A Bose mixture of 3 + 2 particles with masses 1 and 1

In the 3D continuum (ħ = 1), 3 bosons A of mass 1 and 2 bosons B of mass 1 attract through −g/r, with g = 1 for AA, 2 for BB and 3 for AB. Bound the lowest energy E at zero total momentum.

Final and intermediate bounds are rounded outwards (lower ones down, upper ones up). Gaps come from the printed bounds.

1. Sharing the kinetic energy. Give like pairs k = (pᵢ − pⱼ)/2, and unlike ones, with i in A, k = xpᵢ − ypⱼ, where x + y = 1. Each k is conjugate to its pair's separation, so if the kinetic energy is Σ ak², H is a sum of hydrogen atoms, each at least −g²/(4a). Let S and S′ be each species' sum of p², and ±Q its total momentum. Then Σ k² is (3S − Q²)/4 over AA, (2S′ − Q²)/4 over BB, and 2x²S + 3y²S′ + 2xyQ² over AB. Matching the kinetic energy fixes the three a. The best x below comes from a scan.
x = 1/2: 0.4(3S − Q²)/4 + 0.4(2S′ − Q²)/4 + 0.4(S/2 + 3S′/4 + Q²/2) = S/2 + S′/2,
so E ≥ −(3·1²/0.4 + 2²/0.4 + 6·3²/0.4)/4 = −305/8 ≥ −38.13.
x = 0.6: (1/4)(3S − Q²)/4 + (7/12)(2S′ − Q²)/4 + (125/288)(0.72S + 0.48S′ + 0.48Q²) = S/2 + S′/2,
so E ≥ −(3·1²/(1/4) + 2²/(7/12) + 6·3²/(125/288))/4 = −31341/875 ≥ −35.82.

2. Local energy. For ψ > 0, E is at least the least Hψ/ψ (Barta). Take a product of e^(−cr) over pairs, with c = μg and μ the reduced mass. Every 1/r cancels, each pair leaves −c²/(2μ), and each angle leaves −w cos θ, with w the product of the corner's two c over its mass. Maximize each triangle's three angles together. With unit vectors eᵢ along the opposite sides, taken round the triangle, Σ wᵢ cos θᵢ = w₁w₂w₃(Σ 1/wᵢ² − |Σ eᵢ/wᵢ|²)/2. Drop the square, unless one 1/w outweighs the other two: then the maximum is on a line, the two larger w less the smallest. Here c = 1/2 for AA, 1 for BB and 3/2 for AB, and the pairs leave −3·(1/4) − 1 − 6·(9/4) = −61/4.
One triangle AAA: w = 1/4, 1/4, 1/4 give at most 3·(1/4)/2 = 0.375
Six triangles AAB: w = 3/4, 3/4, 9/4 give at most ((9/4)·(3/4)/(3/4) + (9/4)·(3/4)/(3/4) + (3/4)·(3/4)/(9/4))/2 = 2.375
Three triangles ABB: w = 9/4, 3/2, 3/2 give at most ((9/4)·(3/2)/(3/2) + (9/4)·(3/2)/(3/2) + (3/2)·(3/2)/(9/4))/2 = 2.75
So E ≥ −61/4 − 0.375 − 6·2.375 − 3·2.75 = −305/8 ≥ −38.13.

3. Product states. Any state bounds E from above, by −V²/(4T) after the best dilation, where V is its attraction and T its kinetic energy less the centre of mass's. N particles of mass m add N(1/m − 1/5)⟨p²⟩/2 to T. Clouds from e^(−ar) and e^(−br) have ⟨1/r₁₂⟩ = ab(a² + 3ab + b²)/(a + b)³, which is 5a/8 at a = b. For e^(−ar²/2) and e^(−br²/2) it's 2√(ab/(π(a + b))). T is 1.2 of an A's ⟨p²⟩ plus 0.8 of a B's.
With A in e^(−7r) and B in e^(−8r), T = 1.2·49 + 0.8·64 = 110 and V = 3·5·7/8 + 2·5·8/8 + 18·7·8·(7² + 3·7·8 + 8²)/15³ ≥ 107.05. So E ≤ −107.05²/(4·110) ≤ −26.04.
With A in e^(−5r²/2) and B in e^(−3r²), T = 1.5·(1.2·5 + 0.8·6) = 16.2 and V = (2/√π)(3·√(5/2) + 2·√3 + 18·√(30/11)) ≥ 42.803. So E ≤ −42.803²/(4·16.2) ≤ −28.27.

Result: −35.82 ≤ E ≤ −28.27. Relative to the trial state's total binding, 28.27, the gaps are 34.9% (shared kinetic energy at x = 1/2), 26.7% (shared kinetic energy at x = 0.6) and 34.9% (local energy). Alone, each species' energy is at least −N²(N − 1)mg²/16 (Hall–Post), or −9/8 − 1 in all, so mixing gains at least 26.14.

Second case. 3 bosons A of mass 1 and 2 bosons B of mass 1 attract through −g/r, with g = 2 for AA, 1 for BB and 1 for AB.

1. Sharing the kinetic energy.
x = 1/2: 0.4(3S − Q²)/4 + 0.4(2S′ − Q²)/4 + 0.4(S/2 + 3S′/4 + Q²/2) = S/2 + S′/2,
so E ≥ −(3·2²/0.4 + 1²/0.4 + 6·1²/0.4)/4 = −95/8 ≥ −11.88.
x = 0.42: (906/1849)(3S − Q²)/4 + (1342/5547)(2S′ − Q²)/4 + (6250/16641)(0.3528S + 1.0092S′ + 0.4872Q²) = S/2 + S′/2,
so E ≥ −(3·2²/(906/1849) + 1²/(1342/5547) + 6·1²/(6250/16641))/4 ≥ −11.15.

2. Local energy. Here c = 1 for AA, 1/2 for BB and 1/2 for AB, and the pairs leave −3 − 1/4 − 6·(1/4) = −19/4.
One triangle AAA: w = 1, 1, 1 give at most 3·1/2 = 1.5
Six triangles AAB: w = 1/2, 1/2, 1/4 give at most 1/2 + 1/2 − 1/4 = 0.75
Three triangles ABB: w = 1/4, 1/4, 1/4 give at most 3·(1/4)/2 = 0.375
So E ≥ −19/4 − 1.5 − 6·0.75 − 3·0.375 = −95/8 ≥ −11.88.

3. Product states. T is 1.2 of an A's ⟨p²⟩ plus 0.8 of a B's.
With A in e^(−6r) and B in e^(−5r), T = 1.2·36 + 0.8·25 = 63.2 and V = 6·5·6/8 + 5·5/8 + 6·6·5·(6² + 3·6·5 + 5²)/11³ ≥ 46.045. So E ≤ −46.045²/(4·63.2) ≤ −8.38.
With A in e^(−2r²) and B in e^(−3r²/2), T = 1.5·(1.2·4 + 0.8·3) = 10.8 and V = (2/√π)(6·√2 + √(3/2) + 6·√(12/7)) ≥ 19.820. So E ≤ −19.820²/(4·10.8) ≤ −9.09.

Result: −11.15 ≤ E ≤ −9.09. Relative to the trial state's total binding, 9.09, the gaps are 30.7% (shared kinetic energy at x = 1/2), 22.7% (shared kinetic energy at x = 0.42) and 30.7% (local energy). Alone, each species' energy is at least −N²(N − 1)mg²/16 (Hall–Post), or −9/2 − 1/4 in all, so mixing gains at least 4.34.

Third case. 3 bosons A of mass 1 and 2 bosons B of mass 1 attract through −g/r, with g = 3 for AA, 2 for BB and 1 for AB.

1. Sharing the kinetic energy.
x = 1/2: 0.4(3S − Q²)/4 + 0.4(2S′ − Q²)/4 + 0.4(S/2 + 3S′/4 + Q²/2) = S/2 + S′/2,
so E ≥ −(3·3²/0.4 + 2²/0.4 + 6·1²/0.4)/4 = −185/8 ≥ −23.13.
x = 0.43: (31706/66049)(3S − Q²)/4 + (17314/66049)(2S′ − Q²)/4 + (25000/66049)(0.3698S + 0.9747S′ + 0.4902Q²) = S/2 + S′/2,
so E ≥ −(3·3²/(31706/66049) + 2²/(17314/66049) + 6·1²/(25000/66049))/4 ≥ −21.84.

2. Local energy. Here c = 3/2 for AA, 1 for BB and 1/2 for AB, and the pairs leave −3·(9/4) − 1 − 6·(1/4) = −37/4.
One triangle AAA: w = 9/4, 9/4, 9/4 give at most 3·(9/4)/2 = 3.375
Six triangles AAB: w = 3/4, 3/4, 1/4 give at most 3/4 + 3/4 − 1/4 = 1.25
Three triangles ABB: w = 1/4, 1/2, 1/2 give at most 1/2 + 1/2 − 1/4 = 0.75
So E ≥ −37/4 − 3.375 − 6·1.25 − 3·0.75 = −179/8 ≥ −22.38.

3. Product states. T is 1.2 of an A's ⟨p²⟩ plus 0.8 of a B's.
With A in e^(−5r) and B in e^(−4r), T = 1.2·25 + 0.8·16 = 42.8 and V = 9·5·5/8 + 2·5·4/8 + 6·5·4·(5² + 3·5·4 + 4²)/9³ ≥ 49.750. So E ≤ −49.750²/(4·42.8) ≤ −14.45.
With A in e^(−3r²/2) and B in e^(−r²), T = 1.5·(1.2·3 + 0.8·2) = 7.8 and V = (2/√π)(9·√(3/2) + 2·√1 + 6·√1.2) ≥ 22.111. So E ≤ −22.111²/(4·7.8) ≤ −15.66.

Result: −21.84 ≤ E ≤ −15.66. Relative to the trial state's total binding, 15.66, the gaps are 47.7% (shared kinetic energy at x = 1/2), 39.5% (shared kinetic energy at x = 0.43) and 42.9% (local energy). Alone, each species' energy is at least −N²(N − 1)mg²/16 (Hall–Post), or −81/8 − 1 in all, so mixing gains at least 4.53.